Local energies for hard-core bosons on a sawtooth ring of three triangles

The bonds ⟨ij⟩ are 1–2, 1–3, 1–5, 1–6, 2–3, 3–4, 3–5, 4–5, 5–6. N bosons, at most one to a site, have H = Σ [V nᵢnⱼ − t(bᵢ†bⱼ + bⱼ†bᵢ)]. Enclose the lowest eigenvalue E₀ for
  (a) N = 3; t = 1; V = −1 on 1–3, 1–5, 3–5 and −4 elsewhere
  (b) N = 3; t = 1; V = 2
  (c) N = 3; t = 3 on 1–3, 1–5, 3–5 and 2 elsewhere; V = 2 on 1–3, 1–5, 3–5 and 4 elsewhere

Bounds are rounded outwards (lower ones down, upper ones up). Percentages come from the rounded numbers as printed.

(a) No off-diagonal element is positive, so by Perron–Frobenius some ground state is nonnegative and has every symmetry. Up to the site permutations (1 3 5)(2 4 6) and (1 3)(4 6), the amplitudes (with their weights) are ψ₁ on 111000 (3), ψ₂ on 110100 (6), ψ₃ on 110010 (6), ψ₄ on 110001 (3), ψ₅ on 101010 (1), ψ₆ on 010101 (1). The weight w counts the configurations that share an amplitude. H is symmetric for the squared norm Σ wψ², and ⟨H⟩ = Σ wψ(Hψ)/Σ wψ². On the amplitudes, H acts as
  (Hψ)₁ = −9ψ₁ − 2ψ₂ − 2ψ₃
  (Hψ)₂ = −ψ₁ − 5ψ₂ − 2ψ₃ − ψ₄ − ψ₆
  (Hψ)₃ = −ψ₁ − 2ψ₂ − 6ψ₃ − ψ₄ − ψ₅
  (Hψ)₄ = −2ψ₂ − 2ψ₃ − 8ψ₄
  (Hψ)₅ = −6ψ₃ − 3ψ₅
  (Hψ)₆ = −6ψ₂
The row sums are −13, −10, −11, −12, −9, −6, so E₀ ≥ −13 (Gershgorin).

For any positive ψ, the lowest level is a weighted average of the entry-by-entry ratios Hψ/ψ, as the overlap of ψ with that nonnegative ground state shows. So the least ratio is a lower bound (Barta), while ⟨H⟩ is an upper bound. ψ = (6, 3, 4, 4, 3, 2) gives Hψ = (−68, −35, −43, −46, −33, −18), with ratios of about −11.33, −11.67, −10.75, −11.5, −11, −9. The least gives E₀ ≥ −35/3 ≥ −11.6667, and ⟨H⟩ = (−1224 − 630 − 1032 − 552 − 99 − 36)/(108 + 54 + 96 + 48 + 9 + 4) = −3573/319 ≤ −11.2006.

ψ = (19, 10, 12, 14, 9, 6) gives Hψ = (−215, −113, −134, −156, −99, −60), with ratios of about −11.32, −11.3, −11.17, −11.14, −11, −10. The least gives E₀ ≥ −215/19 ≥ −11.3158, and ⟨H⟩ = (−12255 − 6780 − 9648 − 6552 − 891 − 360)/(1083 + 600 + 864 + 588 + 81 + 36) = −6081/542 ≤ −11.2195.

ψ = (43, 22, 26, 30, 19, 12) gives Hψ = (−483, −247, −292, −336, −213, −132), with ratios of about −11.23, −11.23, −11.23, −11.2, −11.21, −11. The least gives E₀ ≥ −483/43 ≥ −11.2326, and ⟨H⟩ = (−62307 − 32604 − 45552 − 30240 − 4047 − 1584)/(5547 + 2904 + 4056 + 2700 + 361 + 144) ≤ −11.2228.

Hence −11.2326 ≤ E₀ ≤ −11.2228, a gap of 0.44% of the trial energy's depth below the best unsymmetrized configuration (at −9). Numerically (uncertified) E₀ ≈ −11.22297, so the lower bound has 98% of the slack.

(b) Now
  (Hψ)₁ = 6ψ₁ − 2ψ₂ − 2ψ₃
  (Hψ)₂ = −ψ₁ + ψ₂ − 2ψ₃ − ψ₄ − ψ₆
  (Hψ)₃ = −ψ₁ − 2ψ₂ + 3ψ₃ − ψ₄ − ψ₅
  (Hψ)₄ = −2ψ₂ − 2ψ₃ + 4ψ₄
  (Hψ)₅ = −6ψ₃ + 6ψ₅
  (Hψ)₆ = −6ψ₂
The row sums are 2, −4, −2, 0, 0, −6, so E₀ ≥ −6.

ψ = (2, 3, 2, 2, 2, 5) gives Hψ = (2, −10, −6, −2, 0, −18), with ratios of about 1, −3.33, −3, −1, 0, −3.6. The least gives E₀ ≥ −18/5 = −3.6, and ⟨H⟩ = (12 − 180 − 72 − 12 − 90)/(12 + 54 + 24 + 12 + 4 + 25) = −342/131 ≤ −2.6106.

ψ = (4, 9, 5, 4, 4, 18) gives Hψ = (−4, −27, −15, −12, −6, −54), with ratios −1, −3, −3, −3, −1.5, −3. The least gives E₀ ≥ −3, and ⟨H⟩ = (−48 − 1458 − 450 − 144 − 24 − 972)/(48 + 486 + 150 + 48 + 16 + 324) = −387/134 ≤ −2.8880.

ψ = (9, 26, 14, 12, 10, 53) gives Hψ = (−26, −76, −41, −32, −24, −156), with ratios of about −2.89, −2.92, −2.93, −2.67, −2.4, −2.94. The least gives E₀ ≥ −156/53 ≥ −2.9434, and ⟨H⟩ = (−702 − 11856 − 3444 − 1152 − 240 − 8268)/(243 + 4056 + 1176 + 432 + 100 + 2809) ≤ −2.9108.

Hence −2.9434 ≤ E₀ ≤ −2.9108, a gap of 1.1% of the trial energy's depth below the best unsymmetrized configuration (at 0). Numerically E₀ ≈ −2.9118, so the lower bound has 97% of the slack.

(c) Now
  (Hψ)₁ = 10ψ₁ − 4ψ₂ − 6ψ₃
  (Hψ)₂ = −2ψ₁ + ψ₂ − 4ψ₃ − 3ψ₄ − 2ψ₆
  (Hψ)₃ = −3ψ₁ − 4ψ₂ + 3ψ₃ − 2ψ₄ − 2ψ₅
  (Hψ)₄ = −6ψ₂ − 4ψ₃ + 8ψ₄
  (Hψ)₅ = −12ψ₃ + 6ψ₅
  (Hψ)₆ = −12ψ₂
The row sums are 0, −10, −8, −2, −6, −12, so E₀ ≥ −12.

ψ = (2, 4, 3, 3, 3, 6) gives Hψ = (−14, −33, −25, −12, −18, −48), with ratios of about −7, −8.25, −8.33, −4, −6, −8. The least gives E₀ ≥ −25/3 ≥ −8.3334, and ⟨H⟩ = (−84 − 792 − 450 − 108 − 54 − 288)/(12 + 96 + 54 + 27 + 9 + 36) = −296/39 ≤ −7.5897.

ψ = (6, 12, 9, 7, 8, 19) gives Hψ = (−42, −95, −69, −52, −60, −144), with ratios of about −7, −7.92, −7.67, −7.43, −7.5, −7.58. The least gives E₀ ≥ −95/12 ≥ −7.9167, and ⟨H⟩ = (−756 − 6840 − 3726 − 1092 − 480 − 2736)/(108 + 864 + 486 + 147 + 64 + 361) = −1563/203 ≤ −7.6995.

ψ = (20, 42, 31, 24, 28, 65) gives Hψ = (−154, −324, −239, −184, −204, −504), with ratios of about −7.7, −7.71, −7.71, −7.67, −7.29, −7.75. The least gives E₀ ≥ −504/65 ≥ −7.7539, and ⟨H⟩ = (−9240 − 81648 − 44454 − 13248 − 5712 − 32760)/(1200 + 10584 + 5766 + 1728 + 784 + 4225) ≤ −7.7021.

Hence −7.7539 ≤ E₀ ≤ −7.7021, a gap of 0.67% of the trial energy's depth below the best unsymmetrized configuration (at 0). Numerically E₀ ≈ −7.7027, so the lower bound has 99% of the slack.